Density-matrix bounds for N₂HO₂ as it twists about N1–N2, (5e, 5o)

The model geometry is planar Cs, with these bond lengths in Å: N1–N2 1.24; N2–O1 1.27; N2–O2 1.25; N1–H 1.02. Angles: O1–N2–N1 123°, O2–N2–N1 130°, H–N1–N2 107°. Dihedral: O1–N2–N1–H 180°. From there the two halves turn rigidly about N1–N2, until the dihedral H–N1–N2–O1 is θ = 180°, 160°, 140°, 125°, 110°, 100° and 90°. At each point H is the Coulomb Hamiltonian of 5 electrons in the 5 natural orbitals of a doublet CASSCF/cc-pVDZ solution, with 13 inner orbitals kept full. This finite model is defined by its integrals in double precision, and its lower bounds say nothing about the continuum.

Orbitals at 180° (main atomic weights):
1: σ(N1–N2); N1 2p 47%, N2 2p 33%
2: π(N1–N2); N1 2p 59%, N2 2p 34%
3: O1 2p
4: π*(N1–N2, N2–O2); N2 2p 42%, N1 2p 40%
5: σ*(N1–N2); N1 2p 39%, N2 2s 22%, N2 2p 21%

E(θ) is H's lowest doublet eigenvalue, in millihartree (mEh) from −258.998 hartree. The correlation energy will mean its depth below Φ, the high-spin determinant of these orbitals with most weight in that state. How do the lower bounds hold up along this path, and what do they prove about its shape?

Energy bounds are rounded outwards (lower ones down, upper ones up). The gaps and percentages that follow come from the printed numbers.

⟨H⟩ is linear in the one- and two-electron density matrices (the moments), so its minimum under conditions that every state obeys is a lower bound, here certified in interval arithmetic. The minimizing moments are called the optimum. With annihilators a, occupations n = a†a and their total N, ⟨B†B⟩ ≥ 0 for any linear combination B of monomials aa (D), a†a† (Q) or a†a (G). For aaa (T1) or a†aa (T2), the three-electron terms cancel in ⟨B†B + BB†⟩ ≥ 0. With S_z = S = 1/2, the sum rules are ⟨X(N↑ − 3)⟩ = ⟨X(N↓ − 2)⟩ = ⟨XS₊⟩ = 0 for X = 1 or a†a.

Full CI gives the trial state Ψ, which is numerically exact, so the gaps below are the lower bounds' own slack.
θ | natural occupations | weight of Φ | correlation energy | E ≤
180° | 1.98 1.93 1.00 0.07 0.02 | 0.95 | 73.8 | −74.020
160° | 1.98 1.93 1.00 0.07 0.02 | 0.95 | 73.6 | −68.178
140° | 1.98 1.92 1.00 0.08 0.02 | 0.95 | 73.0 | −51.584
125° | 1.98 1.92 1.00 0.08 0.02 | 0.95 | 71.8 | −33.766
110° | 1.98 1.93 1.00 0.07 0.02 | 0.95 | 69.1 | −13.767
100° | 1.98 1.94 1.00 0.06 0.02 | 0.96 | 65.0 | −1.256
90° | 1.98 1.95 1.00 0.05 0.02 | 0.97 | 59.0 | 6.830

Lower bounds, with each gap as a share of the correlation energy:
θ | DQ | DQG | DQG+T1 | DQG+T1+T2
180° | −229.9 (211%) | −76.018 (2.7%) | −74.745 (0.98%) | −74.070 (0.068%)
160° | −223.1 (210%) | −70.21 (2.8%) | −68.894 (0.97%) | −68.226 (0.065%)
140° | −203.5 (208%) | −53.70 (2.9%) | −52.277 (0.95%) | −51.629 (0.062%)
125° | −181.6 (206%) | −35.97 (3.1%) | −34.429 (0.92%) | −33.809 (0.060%)
110° | −155.5 (205%) | −15.98 (3.2%) | −14.385 (0.89%) | −13.808 (0.059%)
100° | −137.4 (209%) | −3.31 (3.2%) | −1.828 (0.88%) | −1.291 (0.054%)
90° | −119.9 (215%) | 5.019 (3.1%) | 6.352 (0.81%) | 6.808 (0.037%)
mean seconds | 0.08 | 0.2 | 0.3 | 1.5

Next is the DQG optimum, uncertified. An eigenvalue is the least value of a condition's mean square over B with coefficients of norm 1 (– if above −10⁻⁵).
θ | DQG gap | largest difference from Ψ's occupations | T1 eigenvalue | T2 eigenvalue | gap closed by T1
180° | 1.998 | 0.0056 | −0.0035 | −0.0051 | 64%
160° | 2.032 | 0.0057 | −0.0037 | −0.0052 | 65%
140° | 2.116 | 0.0059 | −0.0039 | −0.0056 | 67%
125° | 2.204 | 0.0059 | −0.0041 | −0.0058 | 70%
110° | 2.213 | 0.0054 | −0.0041 | −0.0059 | 72%
100° | 2.054 | 0.0044 | −0.0040 | −0.0058 | 72%
90° | 1.811 | 0.0030 | −0.0035 | −0.0054 | 74%

At 180°, Ψ has the leading weights |22100⟩ 0.953, |20120⟩ 0.030, |11111⟩ 0.012 (digits are occupations of that point's natural orbitals, in order). The DQG optimum violates T2, for example on orbitals 1 [σ(N1–N2)], 4 [π*(N1–N2, N2–O2)] and 5 [σ*(N1–N2)]. Take B₁ = a†₄↓a₄↑a₁↑ and B₂ = a†₅↓a₅↑a₁↑ (braces are anticommutators).
rounded mean of | Ψ | DQG
{B₁†, B₁} = n₁↑n₄↑(1−n₄↓) + (1−n₁↑)(1−n₄↑)n₄↓ = n₄↓ + n₁↑n₄↑ − n₁↑n₄↓ − n₄↑n₄↓ | 0.0078 | 0.0079
{B₂†, B₂} = n₁↑n₅↑(1−n₅↓) + (1−n₁↑)(1−n₅↑)n₅↓ | 0.0011 | 0.0002
{B₁†, B₂} = [n₁↑ + (1−n₁↑)]a†₄↑a†₅↓a₅↑a₄↓ = a†₄↑a†₅↓a₅↑a₄↓ | −0.0029 | −0.0032
In the last column the cross term's size exceeds the Cauchy–Schwarz limit √(0.0079×0.0002) = 0.0013. For B = B₁ + 2B₂, ⟨B†B + BB†⟩ = 0.0079 + 4×0.0002 − 4×0.0032 = −0.0041, against 0.0006 in Ψ. Alone, this 2×2 block gives E ≥ −75.975, closing 2.2% of the gap.

That optimum also violates T1, for example on orbitals 2 [π(N1–N2)], 4 [π*(N1–N2, N2–O2)] and 5 [σ*(N1–N2)]. Take B₁ = a₅↑a₄↓a₂↑ and B₂ = a₅↓a₄↑a₂↑.
rounded mean of | Ψ | DQG
{B₁†, B₁} = n₂↑n₄↓n₅↑ + (1−n₂↑)(1−n₄↓)(1−n₅↑) = 1 − n₂↑ − n₄↓ − n₅↑ + n₂↑n₄↓ + n₂↑n₅↑ + n₄↓n₅↑ | 0.0078 | 0.0075
{B₂†, B₂} = n₂↑n₄↑n₅↓ + (1−n₂↑)(1−n₄↑)(1−n₅↓) | 0.0011 | 0.0002
{B₁†, B₂} = [n₂↑ + (1−n₂↑)]a†₄↓a†₅↑a₅↓a₄↑ = a†₄↓a†₅↑a₅↓a₄↑ | −0.0029 | −0.0032
In the last column the cross term's size exceeds the Cauchy–Schwarz limit √(0.0075×0.0002) = 0.0012. For B = B₁ + 2B₂, ⟨B†B + BB†⟩ = 0.0075 + 4×0.0002 − 4×0.0032 = −0.0045, against 0.0006 in Ψ. Alone, this 2×2 block gives E ≥ −75.984, closing 1.7% of the gap.

At 110°, where the DQG gap is largest in mEh, Ψ has the leading weights |22100⟩ 0.952, |20120⟩ 0.028, |11111⟩ 0.010. The DQG optimum violates T1, for example on orbitals 1 [σ(N1–N2)], 2 [mixed], 4 [π*(N–N, N–O)] and 5 [σ*(N1–N2)]. Take B₁ = a₄↑a₂↓a₁↓ and B₂ = a₅↓a₁↓a₁↑.
rounded mean of | Ψ | DQG
{B₁†, B₁} = n₁↓n₂↓n₄↑ + (1−n₁↓)(1−n₂↓)(1−n₄↑) = 1 − n₁↓ − n₂↓ − n₄↑ + n₁↓n₂↓ + n₁↓n₄↑ + n₂↓n₄↑ | 0.0032 | 0.0029
{B₂†, B₂} = n₁↑n₁↓n₅↓ + (1−n₁↑)(1−n₁↓)(1−n₅↓) | 0.0006 | −0.0001
{B₁†, B₂} = −[n₁↓ + (1−n₁↓)]a†₂↓a†₄↑a₅↓a₁↑ = −a†₂↓a†₄↑a₅↓a₁↑ | 0.0013 | 0.0019
The last column's −0.0001 for B₂ is already impossible, and the cross term makes it worse. For B = B₁ − 2B₂, ⟨B†B + BB†⟩ = 0.0029 − 4×0.0001 − 4×0.0019 = −0.0051, against 0.0004 in Ψ. Alone, this 2×2 block gives E ≥ −15.91, closing 3.2% of the gap.

That optimum also violates T2, for example on orbitals 1 [σ(N1–N2)], 2 [mixed] and 5 [σ*(N1–N2)]. Take B₁ = a†₂↑a₂↓a₁↓ and B₂ = a†₅↑a₅↓a₁↓.
rounded mean of | Ψ | DQG
{B₁†, B₁} = n₁↓(1−n₂↑)n₂↓ + (1−n₁↓)n₂↑(1−n₂↓) = n₂↑ − n₁↓n₂↑ + n₁↓n₂↓ − n₂↑n₂↓ | 0.0031 | 0.0024
{B₂†, B₂} = n₁↓(1−n₅↑)n₅↓ + (1−n₁↓)n₅↑(1−n₅↓) | 0.0008 | −0.0002
{B₁†, B₂} = [n₁↓ + (1−n₁↓)]a†₂↓a†₅↑a₅↓a₂↑ = a†₂↓a†₅↑a₅↓a₂↑ | 0.0015 | 0.0016
The last column's −0.0002 for B₂ is already impossible, and the cross term makes it worse. For B = B₁ − 2B₂, ⟨B†B + BB†⟩ = 0.0024 − 4×0.0002 − 4×0.0016 = −0.0048, against 0.0003 in Ψ. Alone, this 2×2 block gives E ≥ −15.93, closing 2.3% of the gap.

At 90°, Ψ has the leading weights |22100⟩ 0.965, |20120⟩ 0.020, |11111⟩ 0.0090. The DQG optimum violates T1, for example on orbitals 1 [σ(N1–N2)], 2 [mixed], 4 [π*(N–N, N–O)] and 5 [σ*(N1–N2)]. Take B₁ = a₄↑a₂↓a₁↓ and B₂ = a₅↓a₁↓a₁↑.
rounded mean of | Ψ | DQG
{B₁†, B₁} = n₁↓n₂↓n₄↑ + (1−n₁↓)(1−n₂↓)(1−n₄↑) = 1 − n₁↓ − n₂↓ − n₄↑ + n₁↓n₂↓ + n₁↓n₄↑ + n₂↓n₄↑ | 0.0032 | 0.0032
{B₂†, B₂} = n₁↑n₁↓n₅↓ + (1−n₁↑)(1−n₁↓)(1−n₅↓) | 0.0007 | −0.0001
{B₁†, B₂} = −[n₁↓ + (1−n₁↓)]a†₂↓a†₄↑a₅↓a₁↑ = −a†₂↓a†₄↑a₅↓a₁↑ | −0.0014 | −0.0028
The last column's −0.0001 for B₂ is already impossible, and the cross term makes it worse. For B = B₁ + B₂, ⟨B†B + BB†⟩ = 0.0032 − 0.0001 − 2×0.0028 = −0.0025, against 0.0011 in Ψ. Alone, this 2×2 block, the better of two tried, gives E ≥ 5.187, closing 9.3% of the gap.

One point's lower bound and another's upper bound enclose E(90°) − E(180°), which the trial energies put at 80.85.
conditions | at least | at most | width over that
DQG | 5.019 − (−74.020) = 79.039 | 6.830 − (−76.018) = 82.848 | 4.7%
DQG+T1 | 6.352 − (−74.020) = 80.372 | 6.830 − (−74.745) = 81.575 | 1.5%
DQG+T1+T2 | 6.808 − (−74.020) = 80.828 | 6.830 − (−74.070) = 80.9 | 0.089%
DQG proves that 180° is the lowest of these points in this orbital space, whereas DQ cannot rule out 160°, 140°, 125°, 110°, 100° or 90°.